The order of the low levels of BeH₆⁸⁺ (line, R = 1.5 bohr)

Two electrons move in the continuum around fixed nuclei: H(1), H(2), Be, H(3), H(4), H(5) and H(6) lie on a line in that order, with spacing R, where R = 1.5. In atomic units Ĥ = h₁ + h₂ + 1/r₁₂, with h = −∇²/2 − 1/r_H(1) − 1/r_H(2) − 4/r_Be − 1/r_H(3) − 1/r_H(4) − 1/r_H(5) − 1/r_H(6). Energies omit the nuclear repulsion, 4·1/1.5 + 2·4/1.5 + 3·1/3 + 2·4/3 + 3·1/4.5 + 4/4.5 + 2·1/6 + 4/6 + 2·1/7.5 + 1/9 = 14.6. The point group is C∞v, of whose rotations about the z axis only multiples of 45° are used to sort the states. Levels are numbered 1¹Σ⁺, 2¹Σ⁺, … in each sector. How much of their order can be proved?

Bounds are rounded outwards (lower ones down, upper ones up). Gaps come from the printed numbers.

The states of h below −2.45 are counted by the eigenvalues above 1 of its Birman–Schwinger kernel. Expanding that in 2695 Sturmians, with a bound on the rest, shows that eigenvalue number 17 is at most 0.998, so there are only 16: 8×σ + 3×π + δ. Gaussian orbitals |i⟩ approximate those, and 5×σ + 2×π more allow for correlation. Bounds on their residuals prove h ≥ Σ eᵢ|i⟩⟨i| − 2.45(1 − P), where P projects on all 25. These are the main ones used below, with their radius about the centre of charge, their mean inverse distance from each kind of centre (which shows where they sit) and their e:

orbital | √⟨r²⟩ | ⟨1/r_H(1)⟩ | ⟨1/r_H(2)⟩ | ⟨1/r_Be⟩ | ⟨1/r_H(3)⟩ | ⟨1/r_H(4)⟩ | ⟨1/r_H(5)⟩ | ⟨1/r_H(6)⟩ | e
1σ | 1.13 | 0.33 | 0.67 | 4.01 | 0.67 | 0.33 | 0.22 | 0.17 | −10.419
2σ | 1.35 | 0.30 | 0.61 | 0.93 | 1.18 | 0.48 | 0.27 | 0.19 | −4.815
3σ | 2.15 | 0.45 | 1.09 | 0.97 | 0.59 | 0.33 | 0.21 | 0.16 | −4.505
1π | 1.60 | 0.32 | 0.58 | 1.08 | 0.60 | 0.33 | 0.22 | 0.17 | −4.187
4σ | 2.2 | 0.19 | 0.28 | 0.52 | 0.67 | 1.12 | 0.63 | 0.32 | −3.715

Without repulsion a configuration has its bare energy, the sum of its e. A state with an electron outside P is only known to lie above −10.419 − 2.45 = −12.869, a ceiling on every bound from these orbitals. Bazley's projection restores part of the repulsion: by Cauchy–Schwarz, 1/r₁₂ is at least the operator that is (Q r₁₂ Q)⁻¹ on a set Q of configurations and 0 elsewhere, so that replacement lowers every level. Here Q holds all 625 products, and the true Ĥ in the same space gives upper bounds (88 s). Each gap is relative to the level's distance below the one-electron ion at −10.390.

level | leading configuration (uncertified) | its bare energy | lower | upper | gap
1¹Σ⁺ | (1σ)² 98% | −10.419 − 10.419 = −20.838 | −18.722 | −18.421 | 3.7%
1³Σ⁺ | 1σ 2σ 92% | −10.419 − 4.815 = −15.234 | −14.468 | −14.424 | 1.1%
2¹Σ⁺ | 1σ 2σ 89% | −10.419 − 4.815 = −15.234 | −14.418 | −14.361 | 1.4%
2³Σ⁺ | 1σ 3σ 93% | −10.419 − 4.505 = −14.924 | −14.202 | −14.153 | 1.3%
3¹Σ⁺ | 1σ 3σ 87% | −10.419 − 4.505 = −14.924 | −14.130 | −14.050 | 2.2%
1³Π | 1σ 1π 96% | −10.419 − 4.187 = −14.606 | −13.729 | −13.666 | 1.9%
3³Σ⁺ | 1σ 4σ 87% | −10.419 − 3.715 = −14.134 | −13.720 | −13.675 | 1.4%
4¹Σ⁺ | 1σ 4σ 77% | −10.419 − 3.715 = −14.134 | −13.693 | −13.634 | 1.8%
1¹Π | 1σ 1π 93% | −10.419 − 4.187 = −14.606 | −13.661 | −13.569 | 2.9%

The same calculation puts every other level at −13.216 or above, so exactly 4·1 + 1·2 + 3·3 + 1·6 = 21 states lie lower, counting each level's spin and spatial degeneracy. The proved order is 1¹Σ⁺ < 1³Σ⁺ < 2¹Σ⁺ < 2³Σ⁺ < 3¹Σ⁺ < {1³Π, 3³Σ⁺, 4¹Σ⁺, 1¹Π}, with chains of overlapping enclosures in braces. Within braces, 1³Π and 3³Σ⁺ lie below 1¹Π. Repulsion puts 3³Σ⁺ below 1¹Π, although 1σ 4σ starts 0.472 above 1σ 1π.

Separate Temple–Lehmann bounds with correlated Gaussians narrow 1¹Σ⁺ to [−18.4370006, −18.4369697], 1³Σ⁺ to [−14.42963, −14.42629], 2¹Σ⁺ to [−14.3708, −14.3652], 3¹Σ⁺ to [−14.0714, −14.0615], 1³Π to [−13.67682, −13.67555] and 4¹Σ⁺ to [−13.663, −13.640]. That sharpens the order to 1¹Σ⁺ < 1³Σ⁺ < 2¹Σ⁺ < 2³Σ⁺ < 3¹Σ⁺ < {3³Σ⁺, 1³Π} < {4¹Σ⁺, 1¹Π}.

Where one configuration makes up at least half of both a triplet and a singlet of the same symmetry, the best of these enclosures test Hund's rule. The means are those of the pure configuration in each spin:

configuration | levels | ⟨r₁₂⟩ | ⟨1/r₁₂⟩ | singlet − triplet | lower level
1σ 2σ | 1³Σ⁺, 2¹Σ⁺ | 1.42, 1.36 | 0.844, 0.958 | [0.05549, 0.06443] | triplet
1σ 3σ | 2³Σ⁺, 3¹Σ⁺ | 1.53, 1.50 | 0.766, 0.920 | [0.0816, 0.1405] | triplet
1σ 1π | 1³Π, 1¹Π | 1.25, 1.17 | 0.962, 1.12 | [0.01455, 0.10782] | triplet
1σ 4σ | 3³Σ⁺, 4¹Σ⁺ | 2.84, 2.83 | 0.454, 0.506 | [0.012, 0.080] | triplet